A one-dimensional mixture of one Bose gas and two Fermi gases with contact repulsion

Spinless particles fill an infinite line, with ħ = 1, total density 1 and pair potentials λc δ(x − x′). We bound the ground-state energy per particle, E, at λ = 0.05, 0.2, 1 and 10.

Species | Density | Mass | c with A | c with B | c with C
A (boson) | 0.2 | 1 | 4 | 3 | 0
B (fermion) | 0.1 | 5 | 3 | – | 1
C (fermion) | 0.7 | 1 | 0 | 1 | –

Bounds on E and e(γ) are rounded outwards (lower ones down, upper ones up). Gaps come from the printed numbers.

A Lieb–Liniger gas of density n, inverse mass μ and coupling g has the energy density μn³e(γ)/2, with γ = g/(μn). Here e rises from γ at weak coupling to π²/3, and is enclosed from its integral equation, at the unrounded γ. The lowest state of any symmetry is bosonic, so this is a lower bound for any set of species that share μ and g. Split H into such pieces, where the μ's of those that hold a species add to at most its 1/mass, and the g's of those that hold a pair to at most its λc. The pieces' energies add to a lower bound. Like fermions never meet, so their coupling counts as ∞.

λ | Piece | n | μ | g | γ | e(γ) ≥ | Energy
0.05 | AB | 0.3 | 0.197 | 0.147 | 2.49 | 1.2079 | 0.00321
0.05 | BC | 0.8 | 0.003 | 0.05 | 20.8 | 2.7435 | 0.00211
0.05 | A | 0.2 | 0.803 | 0.053 | 0.330 | 0.25656 | 0.00082
0.05 | C | 0.7 | 0.997 | ∞ | ∞ | 3.2898 | 0.56251
So E ≥ 0.5686. Unused coupling: AB 0.003.
0.2 | AB | 0.3 | 0.188 | 0.37 | 6.56 | 1.9906 | 0.00505
0.2 | BC | 0.8 | 0.012 | 0.2 | 20.8 | 2.7435 | 0.00843
0.2 | A | 0.2 | 0.812 | 0.43 | 2.65 | 1.2551 | 0.00408
0.2 | C | 0.7 | 0.988 | ∞ | ∞ | 3.2898 | 0.55743
So E ≥ 0.5749. Unused coupling: AB 0.23.
1 | AB | 0.3 | 0.14 | 1.1 | 26.2 | 2.842 | 0.0054
1 | BC | 0.8 | 0.0599 | 1 | 20.9 | 2.744 | 0.0421
1 | A | 0.2 | 0.86 | 2.9 | 16.9 | 2.637 | 0.0091
1 | B | 0.1 | 0.0001 | ∞ | ∞ | 3.289 | 2×10⁻⁷
1 | C | 0.7 | 0.9401 | ∞ | ∞ | 3.289 | 0.5303
So E ≥ 0.586. Unused coupling: AB 1.9.
10 | BC | 0.8 | 0.2 | 10 | 62.5 | 3.089 | 0.1582
10 | A | 0.2 | 1 | 40 | 200 | 3.225 | 0.0129
10 | C | 0.7 | 0.8 | ∞ | ∞ | 3.289 | 0.4513
So E ≥ 0.622. Unused coupling: AB 30.

From above, a group of species shares one Lieb–Liniger wavefunction, with μ averaged over its particles and g over its pairs. Groups that overlap are independent, and add the mean field λc n n′ for each two of their species. Separate domains divide the line; n is then the density inside one, and its energy is weighted by its share.

λ | Group | Domain (share) | n | μ | g | γ | e(γ) ≤ | Energy
0.05 | A | 1 (1) | 0.2 | 1 | 0.2 | 1.00 | 0.639222 | 0.002557
0.05 | B | 1 (1) | 0.1 | 0.2 | ∞ | ∞ | 3.28987 | 0.000329
0.05 | C | 1 (1) | 0.7 | 1 | ∞ | ∞ | 3.28987 | 0.564213
Mean field adds 0.006500, so E ≤ 0.5736.
0.2 | A | 1 (1) | 0.2 | 1 | 0.8 | 4.00 | 1.5845 | 0.00634
0.2 | B | 1 (1) | 0.1 | 0.2 | ∞ | ∞ | 3.2899 | 0.00033
0.2 | C | 1 (1) | 0.7 | 1 | ∞ | ∞ | 3.2899 | 0.56422
Mean field adds 0.02600, so E ≤ 0.5969.
1 | AB | 1 (1) | 0.3 | 11/15 | ∞ | ∞ | 3.290 | 0.0326
1 | C | 1 (1) | 0.7 | 1 | ∞ | ∞ | 3.290 | 0.5642
Mean field adds 0.0700, so E ≤ 0.667.
10 | A | 1 (0.92) | 5/23 | 1 | 40 | 184 | 3.220 | 0.0152
10 | C | 1 (0.92) | 35/46 | 1 | ∞ | ∞ | 3.290 | 0.6666
10 | B | 2 (0.08) | 1.25 | 0.2 | ∞ | ∞ | 3.290 | 0.0514
So E ≤ 0.734.

Method | λ = 0.05 | λ = 0.2 | λ = 1 | λ = 10
E ≥, pieces of one species (0.02 s per λ) | 0.5670 | 0.5708 | 0.575 | 0.577
E ≥, pieces of up to two species (0.03 s) | 0.5686 | 0.5749 | 0.586 | 0.622
E ≥, pieces of up to three species (0.04 s) | 0.5686 | 0.5749 | 0.586 | 0.622
E ≤, all independent | 0.5736 | 0.5969 | 0.706 | 1.878
E ≤, one group | 1.5134 | 1.5134 | 1.514 | 1.514
E ≤, all apart | 0.8684 | 1.0034 | 1.235 | 1.421
E ≤, best grouping | 0.5736 | 0.5969 | 0.667 | 0.734
best gap/upper bound | 0.87% | 3.7% | 12% | 15%